Adsorbed layer on the square lattice, with a hard core, V₄, V₅ and V₆

The infinite square lattice consists of the integer points (x, y), with metric R² = x² + y². Each site has an occupation n = 0 or 1, and H = Σ V nᵢnⱼ, counting each pair once, with couplings labelled by symmetry class. No two particles may form a pair of class 1, 2 or 3. The particles model adatoms on the hollow sites of an fcc(100) face, ignoring any lower symmetry of the substrate.

class | R² | example | pairs per site
1 | 1 | (0,0) to (1,0) | 2
2 | 2 | (0,0) to (1,1) | 2
3 | 4 | (0,0) to (2,0) | 2
4 | 5 | (0,0) to (2,1) | 4
5 | 8 | (0,0) to (2,2) | 2
6 | 9 | (0,0) to (3,0) | 2

Bound the least energy per site E₀ at each coverage θ from 0 to close packing, for (V₄, V₅, V₆) = (3, −1, 1), (6, 3, −4), (10, 9, −2), (10, 2, −1), (3, 1, 1), (10, 2, 1), (6, 4, 1), (8, 5, 3) and (3, 2, 2).

With spatial averages θ = ⟨n⟩ and P = ⟨nᵢnⱼ⟩, the energy per site is E = 4V₄P₄ + 2V₅P₅ + 2V₆P₆. An inequality that holds in every state of a small cluster can be averaged over all the cluster's symmetry images. That makes it a linear constraint on these moments in any configuration, periodic or not. Below, a, b, c, … are the values on a cluster's sites, in order, and brackets give the classes of their pairs. Coexisting domains of two structures attain the chord between their points (θ, E). Kanamori's method proves a chord to be E₀ by writing E minus the chord as a sum of nonnegative terms.

For (3, −1, 1), E = 12P₄ − 2P₅ + 2P₆. A search of periodic cells suggests these structures, with moments (θ, P₄, P₅, P₆):
I: the empty lattice; (0, 0, 0, 0); E = 0
II: particles only at (0,0), with periods (2,2), (2,−2) (8-site 2√2×2√2 cell); (1/8, 0, 1/8, 0); E = −1/4
III: particles only where 2x − y ≡ 0 mod 6 (6-site cell); (1/6, 1/24, 1/12, 1/12); E = 1/2
IV: particles only where 2x − y ≡ 0 mod 5 (5-site √5×√5 cell); (1/5, 1/10, 0, 0); E = 6/5

On the 4-site cluster a (0,0), b (1,0), c (0,1), d (2,2) [ab, ac, bc excluded; bd, cd in class 4; ad in 5], the integer N = a+b+c−d has ⟨N⟩ = 2θ and ⟨N²⟩ = 4θ − 4P₄ − 2P₅, so N(N−1) ≥ 0 gives L₁ = θ − 2P₄ − P₅ ≥ 0.
Chord I–II is exact, as E + 2θ = 2L₁ + 16P₄ + 2P₆ ≥ 0.
On the 4-site cluster a (−2,0), b (1,0), c (0,1), d (0,2) [bc, cd excluded; ac, bd in 4; ad in 5; ab in 6], N = b+c+d−a has ⟨N⟩ = 2θ and ⟨N²⟩ = 4θ − 2P₅ − 2P₆, so N(N−1) ≥ 0 gives L₂ = θ − P₅ − P₆ ≥ 0.
On a (0,−1), b (1,−1), c (−1,0), d (0,0), e (1,0), f (2,0), g (0,1), k (1,1) [ab, ac, ad, ae, ag, bd, be, bf, bk, cd, ce, cg, de, df, dg, dk, ef, eg, ek, fk, gk excluded; af, ak, bc, bg, ck, fg in 4; cf in 6], N = a+b+c+d+e+f+g+k has ⟨N⟩ = 8θ and ⟨N²⟩ = 8θ + 12P₄ + 2P₆, so (N−1)(N−2) ≥ 0 gives L₃ = 1 − 8θ + 6P₄ + P₆ ≥ 0.
Chord II–III is exact, as E − (18θ − 5/2) = (3/2)L₁ + (1/2)L₂ + (5/2)L₃ ≥ 0.
On a (0,−1), b (−2,0), c (1,0), d (0,1) [ac, ad, cd excluded; ab, bd in 4; bc in 6], N = a−b+c+d has ⟨N⟩ = 2θ and ⟨N²⟩ = 4θ − 4P₄ − 2P₆, so N(N−1) ≥ 0 gives L₄ = θ − 2P₄ − P₆ ≥ 0.
Chord III–IV is exact, as E − (21θ − 3) = 2L₁ + 3L₃ + L₄ ≥ 0.
Also 1/5 − θ = (1/5)L₃ + (3/5)L₄ + (2/5)P₆, so IV is close-packed.

So at chemical potential μ the ground state has θ = 1/8 for −2 < μ < 18 and θ = 1/6 for 18 < μ < 21. A linear program at fixed θ also bounds E₀, starting from the range that the one-site moment leaves each term alone (Fréchet's inequalities). The table gives its bound at the θ of II, III and IV as larger clusters are admitted, and the worst gap there, relative to |E| = 6/5 of IV.

θ | 1/8 | 1/6 | 1/5 | gap
each term alone (Fréchet) | −1/4 | −1/3 | −2/5 | 133%
plus L on ≤ 4 sites | −1/4 | −1/3 | −2/5 | 133%
plus L on ≤ 8 sites | −1/4 | 1/2 | 6/5 | 0

For (6, 3, −4), E = 24P₄ + 6P₅ − 8P₆. The candidates are:
I: θ = 0, E = 0
V: particles only at (0,0), with periods (3,0), (0,3) (9-site 3×3 cell); (1/9, 0, 0, 1/9); E = −8/9
III: θ = 1/6, E = 5/6
IV: θ = 1/5, E = 12/5

Chord I–V is exact, as E + 8θ = 8L₂ + 24P₄ + 14P₅ ≥ 0.
On a (0,0), b (1,0), c (2,0), d (0,1), e (1,1), f (2,1), g (0,2), k (1,2), l (2,2) [ab, ac, ad, ae, ag, bc, bd, be, bf, bk, ce, cf, cl, de, df, dg, dk, ef, eg, ek, el, fk, fl, gk, gl, kl excluded; af, ak, bg, bl, cd, ck, dl, fg in 4; al, cg in 5], N = a+b+c+d+e+f+g+k+l has ⟨N⟩ = 9θ and ⟨N²⟩ = 9θ + 16P₄ + 4P₅, so (N−1)(N−2) ≥ 0 gives L₅ = 1 − 9θ + 8P₄ + 2P₅ ≥ 0.
Chord V–III is exact, as E − (31θ − 13/3) = (8/3)L₂ + (16/3)L₄ + (13/3)L₅ ≥ 0.
Chord III–IV is exact, as E − (47θ − 7) = 8L₁ + 8L₄ + 7L₅ ≥ 0.
So θ = 1/9 for −8 < μ < 31 and θ = 1/6 for 31 < μ < 47. At θ = 1/5 the linear program's bound, with Fréchet's inequalities always kept, drops from 12/5 to 4/5 without L₄. No other single L matters there.

For (10, 9, −2), E = 40P₄ + 18P₅ − 4P₆. The candidates are:
I: θ = 0, E = 0
V: θ = 1/9, E = −4/9
IV: θ = 1/5, E = 4

Chord I–V is exact, as E + 4θ = 4L₂ + 40P₄ + 22P₅ ≥ 0.
Chord V–IV is exact, as E − (50θ − 6) = 4L₄ + 6L₅ + 6P₅ ≥ 0.
So θ = 1/9 for −4 < μ < 50. At θ = 1/5 the linear program's bound drops from 4 to 16/5 without L₄. No other single L matters there.

For (10, 2, −1), E = 40P₄ + 4P₅ − 2P₆. The candidates are:
I: θ = 0, E = 0
V: θ = 1/9, E = −2/9
VI: particles only where 3x − y ≡ 0 mod 8 (8-site cell); (1/8, 0, 1/16, 0); E = 1/4
III: θ = 1/6, E = 11/6
IV: θ = 1/5, E = 4

Chord I–V is exact, as E + 2θ = 2L₂ + 40P₄ + 6P₅ ≥ 0.
On a (1,−1), b (0,0), c (1,0), d (2,0), e (−1,1), f (0,1), g (1,1), k (2,1), l (0,2), m (1,2), o (2,2), add these lines, whose means follow the arrows:
  a + e − 2(b + c + d + f + g + k + l + m + o) → −16θ
  3(ak + em) + 2(bk + bm + cl + co + df + dm + fo + kl) − (af + ce) → 20P₄
  2(bo + dl) − 4ae → 0, in class 5
  −(am + ek) → −2P₆
  ao + eo − (al + de) → 0, in a further class 7, with R² = 10
Over 40 allowed states the least sum is −2, so L₆ = 1 − 8θ + 10P₄ − P₆ ≥ 0.
Chord V–VI is exact, as E − (34θ − 4) = 2L₅ + 2L₆ + 4P₄ ≥ 0.
Chord VI–III is exact, as E − (38θ − 9/2) = (1/4)L₃ + 2L₅ + (9/4)L₆ ≥ 0.
Chord III–IV is exact, as E − (65θ − 9) = 14L₁ + 2L₄ + 9L₅ ≥ 0.
So θ = 1/9 for −2 < μ < 34, θ = 1/8 for 34 < μ < 38 and θ = 1/6 for 38 < μ < 65. At θ = 1/5 the linear program's bound drops from 4 to 18/5 without L₄. No other single L matters there.

For (3, 1, 1), E = 12P₄ + 2P₅ + 2P₆. The candidates are:
I: θ = 0, E = 0
VII: particles only where 3x − y ≡ 0 mod 10 (10-site √10×√10 cell); (1/10, 0, 0, 0); E = 0
VI: θ = 1/8, E = 1/8
IV: θ = 1/5, E = 6/5

Chord I–VII is exact, as E = 12P₄ + 2P₅ + 2P₆ ≥ 0.
On a (0,−1), b (1,−1), c (−1,0), d (0,0), e (1,0), f (2,0), g (−1,1), k (0,1), l (1,1), m (2,1), o (0,2), p (1,2), r (2,2), add:
  −(a + c + d + e + f + k + l + m + o + p) → −10θ
  af + ag + al + bc + bk + cl + co + dm + dp + eg + eo + fk + fp + mo → 14P₄
  am + bg + cp + fo → 4P₅
  ao + cf → 2P₆
  ap + cm − (br + gr) → 0, in class 7
Over 72 allowed states the least sum is −1, so L₇ = 1 − 10θ + 14P₄ + 4P₅ + 2P₆ ≥ 0.
Chord VII–VI is exact, as E − (5θ − 1/2) = (1/2)L₇ + 5P₄ + P₆ ≥ 0.
Chord VI–IV is exact, as E − ((43/3)θ − 5/3) = (2/3)L₃ + L₅ + (4/3)P₆ ≥ 0.
So θ = 1/10 for 0 < μ < 5 and θ = 1/8 for 5 < μ < 43/3.

For (10, 2, 1), E = 40P₄ + 4P₅ + 2P₆. The candidates are:
I: θ = 0, E = 0
VII: θ = 1/10, E = 0
VI: θ = 1/8, E = 1/4
III: θ = 1/6, E = 13/6
IV: θ = 1/5, E = 4

Chord I–VII is exact, as E = 40P₄ + 4P₅ + 2P₆ ≥ 0.
Chord VII–VI is exact, as E − (10θ − 1) = L₇ + 26P₄ ≥ 0.
Chord VI–III is exact, as E − (46θ − 11/2) = (11/4)L₃ + 2L₅ + (3/4)L₆ ≥ 0.
Chord III–IV is exact, as E − (55θ − 7) = 5L₃ + 3L₄ + 2L₅ ≥ 0.
So θ = 1/10 for 0 < μ < 10, θ = 1/8 for 10 < μ < 46 and θ = 1/6 for 46 < μ < 55.

For (6, 4, 1), E = 24P₄ + 8P₅ + 2P₆. The candidates are:
I: θ = 0, E = 0
VII: θ = 1/10, E = 0
VIII: particles only where 3x − y ≡ 0 mod 9 (9-site cell); (1/9, 0, 0, 1/18); E = 1/9
IX: particles only where 2x − y ≡ 0 mod 7 (7-site cell); (1/7, 1/28, 0, 0); E = 6/7
IV: θ = 1/5, E = 12/5

Chord I–VII is exact, as E = 24P₄ + 8P₅ + 2P₆ ≥ 0.
Chord VII–VIII is exact, as E − (10θ − 1) = L₇ + 10P₄ + 4P₅ ≥ 0.
On a (0,−1), b (1,−1), c (2,−1), d (−1,0), e (0,0), f (1,0), g (2,0), k (−1,1), l (0,1), m (1,1), o (2,1), p (−1,2), r (0,2), s (1,2), t (2,2), add:
  −(a + b + c + d + g + k + o + p + r + s + t) − 2(e + f + l + m) → −19θ
  ag + ak + am + bd + bl + bo + ce + cm + dm + dr + eo + ep + es + fk + fr + ft + gl + ks + lt + mp → 20P₄
  ao + bk + cl + ds + et + fp → 6P₅
  ct + pt → 2P₆
Over 113 allowed states the least sum is −2, so L₈ = 2 − 19θ + 20P₄ + 6P₅ + 2P₆ ≥ 0.
Chord VIII–IX is exact, as E − ((47/2)θ − 5/2) = (1/2)L₅ + L₈ + P₅ ≥ 0.
Chord IX–IV is exact, as E − (27θ − 3) = 3L₅ + 2P₅ + 2P₆ ≥ 0.
So θ = 1/10 for 0 < μ < 10, θ = 1/9 for 10 < μ < 47/2 and θ = 1/7 for 47/2 < μ < 27.

For (8, 5, 3), E = 32P₄ + 10P₅ + 6P₆. The candidates are:
I: θ = 0, E = 0
VII: θ = 1/10, E = 0
VI: θ = 1/8, E = 5/8
IX: θ = 1/7, E = 8/7
IV: θ = 1/5, E = 16/5

Chord I–VII is exact, as E = 32P₄ + 10P₅ + 6P₆ ≥ 0.
On a (−1,−1), b (0,−1), c (1,−1), d (2,−1), e (−1,0), f (0,0), g (1,0), k (2,0), l (−1,1), m (0,1), o (1,1), p (2,1), r (−1,2), s (0,2), t (1,2), u (2,2), add:
  −(a + b + c + d + e + k + l + p + r + s + t + u) − 2(f + g + m + o) → −20θ
  ag + am + bk + bl + bo + ce + cm + cp + df + do + eo + es + fp + fr + ft + gl + gs + gu + km + kt + lt + mu + or + ps → 24P₄
  ao + bp + cl + dm + et + fu + gr + ks → 8P₅
  ad + ar + du + ru → 4P₆
Over 146 allowed states the least sum is −2, so L₉ = 1 − 10θ + 12P₄ + 4P₅ + 2P₆ ≥ 0.
Chord VII–VI is exact, as E − (25θ − 5/2) = (5/2)L₉ + 2P₄ + P₆ ≥ 0.
Chord VI–IX is exact, as E − (29θ − 3) = L₅ + 2L₉ + 2P₆ ≥ 0.
Chord IX–IV is exact, as E − (36θ − 4) = 4L₅ + 2P₅ + 6P₆ ≥ 0.
So θ = 1/10 for 0 < μ < 25, θ = 1/8 for 25 < μ < 29 and θ = 1/7 for 29 < μ < 36.

For (3, 2, 2), E = 12P₄ + 4P₅ + 4P₆. The candidates are:
I: θ = 0, E = 0
VII: θ = 1/10, E = 0
IX: θ = 1/7, E = 3/7
IV: θ = 1/5, E = 6/5

Chord I–VII is exact, as E = 12P₄ + 4P₅ + 4P₆ ≥ 0.
Chord VII–IX is exact, as E − (10θ − 1) = L₉ + 2P₆ ≥ 0.
Chord IX–IV is exact, as E − ((27/2)θ − 3/2) = (3/2)L₅ + P₅ + 4P₆ ≥ 0.
So θ = 1/10 for 0 < μ < 10 and θ = 1/7 for 10 < μ < 27/2.

The searches whose results were kept took 0.3 s, with candidate clusters and inequalities already listed.